Handy–Bessis bounds for the potential 6r − 5r² + r³ (three dimensions, ℓ = 1)

A particle in three dimensions has H = ½p² + V(r), with V = 6r − 5r² + r³ and ħ = m = 1. Its angular momentum is ℓ = 1. Bound the lowest level of this sector, E₀.

Bounds, including derived ones, are rounded outwards (lower ones down, upper ones up). Widths and widening factors come from the printed numbers.

The reduced radial function u obeys −0.5u″ + Uu = Eu, with U = r⁻² + 6r − 5r² + r³, and vanishes at the origin like r². The lowest state has no node, so μₜ = ∫rᵗ Gu dr, with G = r², are the moments of a positive measure. For a test function Gh, (H − E)Gh = GR with
  R = −0.5h″ − 2r⁻¹h′ + (r³ − 5r² + 6r − E)h.
At E = E₀, ∫GRu dr = 0. Taking h = rᵗ gives
  μₜ₊₃ − 5μₜ₊₂ + 6μₜ₊₁ − Eμₜ − 0.5t(t + 3)μₜ₋₂ = 0
With μ₀ = 1, in terms of E, μ₁, μ₋₁ and μ₂,
  μ₃ = E − 6μ₁ + 5μ₂
  μ₄ = 5E − 30μ₁ + Eμ₁ + 2μ₋₁ + 19μ₂
  μ₅ = 5 + 19E − 114μ₁ + 5Eμ₁ + 10μ₋₁ + 65μ₂ + Eμ₂
  μ₆ = 25 + 65E + E² − 381μ₁ + 13Eμ₁ + 38μ₋₁ + 211μ₂ + 10Eμ₂

Their Hankel matrix must be positive, also when weighted by r⁻¹. For instance,
  μ₁μ₃ − μ₂² = Eμ₁ − 6μ₁² + 5μ₁μ₂ − μ₂² ≥ 0
  μ₂μ₄ − μ₃² = −E² + 12Eμ₁ − 5Eμ₂ − 36μ₁² + 30μ₁μ₂ + Eμ₁μ₂ − 6μ₂² + 2μ₂μ₋₁ ≥ 0
Where that fails, some h has R > 0, which the integral above forbids at E₀. At E = 0,
  h = r³ − 4r² − 15r + 61.3
  h′ = 3r² − 8r − 15
  h″ = 6r − 8
  R = r⁶ − 9r⁵ + 11r⁴ + 112.3r³ − 396.5r² + 358.8r + 20 + 30r⁻¹
R is positive for r > 0, with minimum 0.13 at r ≈ 2.60. As h > 0 too, the local energy E + R/h exceeds E, and E₀ > 0 (Barta).
At E = 1.3,
  h = r⁵ − 10r⁴ + 16r³ + 120r² − 445r + 372.7
  h′ = 5r⁴ − 40r³ + 48r² + 240r − 445
  h″ = 20r³ − 120r² + 96r + 240
  R = r⁸ − 15r⁷ + 72r⁶ − 21.3r⁵ − 936r⁴ + 3276.9r³ − 4549.5r² + 2670.7r − 1084.51 + 890r⁻¹
R is positive for r > 0, with minimum 0.21 at r ≈ 1.81. Here h changes sign at r ≈ 1.36 and 3.85. Kept only where h < 0, so that hR < 0, the test function is a trial state of energy below E, so E₀ < 1.3.
The table has the best bounds found as more moments are used, each with an exactly checked h. Diagonalization guides the search for E. The interval's width is relative to the first excitation energy in this sector, E₁ − E₀ ≈ 2.14.

moments up to | matrix size | E₀ | width | seconds
r⁴ | 3 | none | — | 0.09
r⁶ | 4 | ≥ 0.05 | — | 0.03
r⁸ | 5 | [0.22, 1.08] | 0.40 | 0.03
r¹⁰ | 6 | [0.56, 1.00] | 0.21 | 0.04
r¹² | 7 | [0.58, 0.695] | 0.054 | 0.05
r¹⁴ | 8 | [0.649, 0.691] | 0.020 | 0.07
r¹⁶ | 9 | [0.651, 0.6632] | 0.0057 | 0.07
r²⁰ | 11 | [0.6593, 0.66032] | 4.8×10⁻⁴ | 0.1
r²⁴ | 13 | [0.66002, 0.660099] | 3.7×10⁻⁵ | 0.2
r²⁸ | 15 | [0.6600782, 0.6600833] | 2.4×10⁻⁶ | 0.2
r³² | 17 | [0.66008200, 0.66008231] | 1.4×10⁻⁷ | 0.4

With moments up to r¹²: leaving out the matrix weighted by r⁻¹ widens the interval to [0.574, 0.695], by a factor of 1.05. Any positive factor may multiply both the measure and the test function, which changes the recursion. With moments up to r¹², and factors scaled to the diagonalized state's size:

factor | E₀ | width
exp(−0.4r) | [0.615, 0.74] | 0.058
exp(−r) | [0.626, 0.77] | 0.067
exp(−3r) | [0.60, 0.87] | 0.13
exp(−0.1r²) | [0.634, 0.72] | 0.040
exp(−0.2r²) | [0.644, 0.696] | 0.024
exp(−0.5r²) | [0.6552, 0.683] | 0.013

With the factor exp(−0.5r²),
  R = −0.5h″ + (r − 2r⁻¹)h′ + (r³ − 5.5r² + 6r + 2.5 − E)h
  μₜ₊₃ − 5.5μₜ₊₂ + 6μₜ₊₁ + [0.5(2t + 5) − E]μₜ − 0.5t(t + 3)μₜ₋₂ = 0
At E = 0.2,
  h = r³ + 10r² − 35r + 33.4
  h′ = 3r² + 20r − 35
  h″ = 6r + 20
  R = r⁶ + 4.5r⁵ − 84r⁴ + 291.2r³ − 350.7r² + 75.9r + 26.82 + 70r⁻¹
R is positive for r > 0, with minimum 0.27 at r ≈ 2.86. Also h > 0, so E₀ > 0.2.
At E = 0.71,
  h = r⁷ − 40r⁵ + 146r⁴ − 240r³ + 180r² − 73r + 6.5
  h′ = 7r⁶ − 200r⁴ + 584r³ − 720r² + 360r − 73
  h″ = 42r⁵ − 800r³ + 1752r² − 1440r + 360
  R = r¹⁰ − 5.5r⁹ − 34r⁸ + 374.79r⁷ − 1283r⁶ + 2069.4r⁵ − 1657.66r⁴ + 1138.4r³ − 1835.55r² + 1995.33r − 888.365 + 146r⁻¹
R is positive for r > 0, with minimum 0.53 at r ≈ 2.25. Here h changes sign at r ≈ 0.119 and 3.99, so E₀ < 0.71.

moments up to | E₀ with this factor | width | seconds
r⁴ | none | — | 0.07
r⁶ | [0.35, 2.7] | 1.1 | 0.03
r⁸ | [0.45, 0.89] | 0.21 | 0.03
r¹⁰ | [0.58, 0.697] | 0.055 | 0.04
r¹² | [0.6552, 0.683] | 0.013 | 0.05
r¹⁴ | [0.6554, 0.6613] | 0.0028 | 0.06
r¹⁶ | [0.65965, 0.6608] | 5.4×10⁻⁴ | 0.07
r²⁰ | [0.660048, 0.660094] | 2.1×10⁻⁵ | 0.1
r²⁴ | [0.6600810, 0.66008250] | 7.0×10⁻⁷ | 0.2
r²⁸ | [0.66008222, 0.66008227] | 2.3×10⁻⁸ | 0.3

E₀ is concave in the coefficient of r² in V, with slope ⟨r²⟩. The same method gives E₀ ≥ 0.5345981 at −5.02 and E₀ ≥ 0.7836001 at −4.98. The chords to E₀ ≤ 0.66008227 at −5 put ⟨r²⟩ in [6.175, 6.275], and diagonalization gives 6.225.

Let E* be the lowest level for ℓ = 2. With test functions r³ exp(−0.5r²) h,
  R = −0.5h″ + (r − 3r⁻¹)h′ + (r³ − 5.5r² + 6r + 3.5 − E)h
  μₜ₊₃ − 5.5μₜ₊₂ + 6μₜ₊₁ + [0.5(2t + 7) − E]μₜ − 0.5t(t + 5)μₜ₋₂ = 0
  μ₃ = −3.5 + E − 6μ₁ + 5.5μ₂
  μ₄ = −19.25 + 5.5E − 37.5μ₁ + Eμ₁ + 3μ₋₁ + 24.25μ₂
  μ₅ = −77.875 + 24.25E − 170.25μ₁ + 5.5Eμ₁ + 16.5μ₋₁ + 94.875μ₂ + Eμ₂
At E = 0.99,
  h = r⁷ − 14r⁶ + 75r⁵ − 196r⁴ + 260r³ − 127r² − 48.9r + 60.7
  h′ = 7r⁶ − 84r⁵ + 375r⁴ − 784r³ + 780r² − 254r − 48.9
  h″ = 42r⁵ − 420r⁴ + 1500r³ − 2352r² + 1560r − 254
  R = r¹⁰ − 19.5r⁹ + 158r⁸ − 682.99r⁷ + 1668.86r⁶ − 2211.75r⁵ + 1395.64r⁴ − 874.75r³ + 2327.98r² − 2927.439r + 1041.357 + 146.7r⁻¹
R is positive for r > 0, with minimum 0.10 at r ≈ 2.13. Also h > 0, so E* > 0.99.
At E = 1.14,
  h = r⁵ − 7r⁴ + 13.5r³ − 3r² − 19r + 15.1
  h′ = 5r⁴ − 28r³ + 40.5r² − 6r − 19
  h″ = 20r³ − 84r² + 81r − 6
  R = r⁸ − 12.5r⁷ + 58r⁶ − 111.89r⁵ + 33.98r⁴ + 148.96r³ − 84.13r² − 135.24r + 56.636 + 57r⁻¹
R is positive for r > 0, with minimum 0.072 at r ≈ 2.38. Here h changes sign at r ≈ 1.08 and 4.12, so E* < 1.14.
Moments up to r²⁸ put E* in [1.02908271, 1.02908275], and E* − E₀ in [0.36900044, 0.36900053].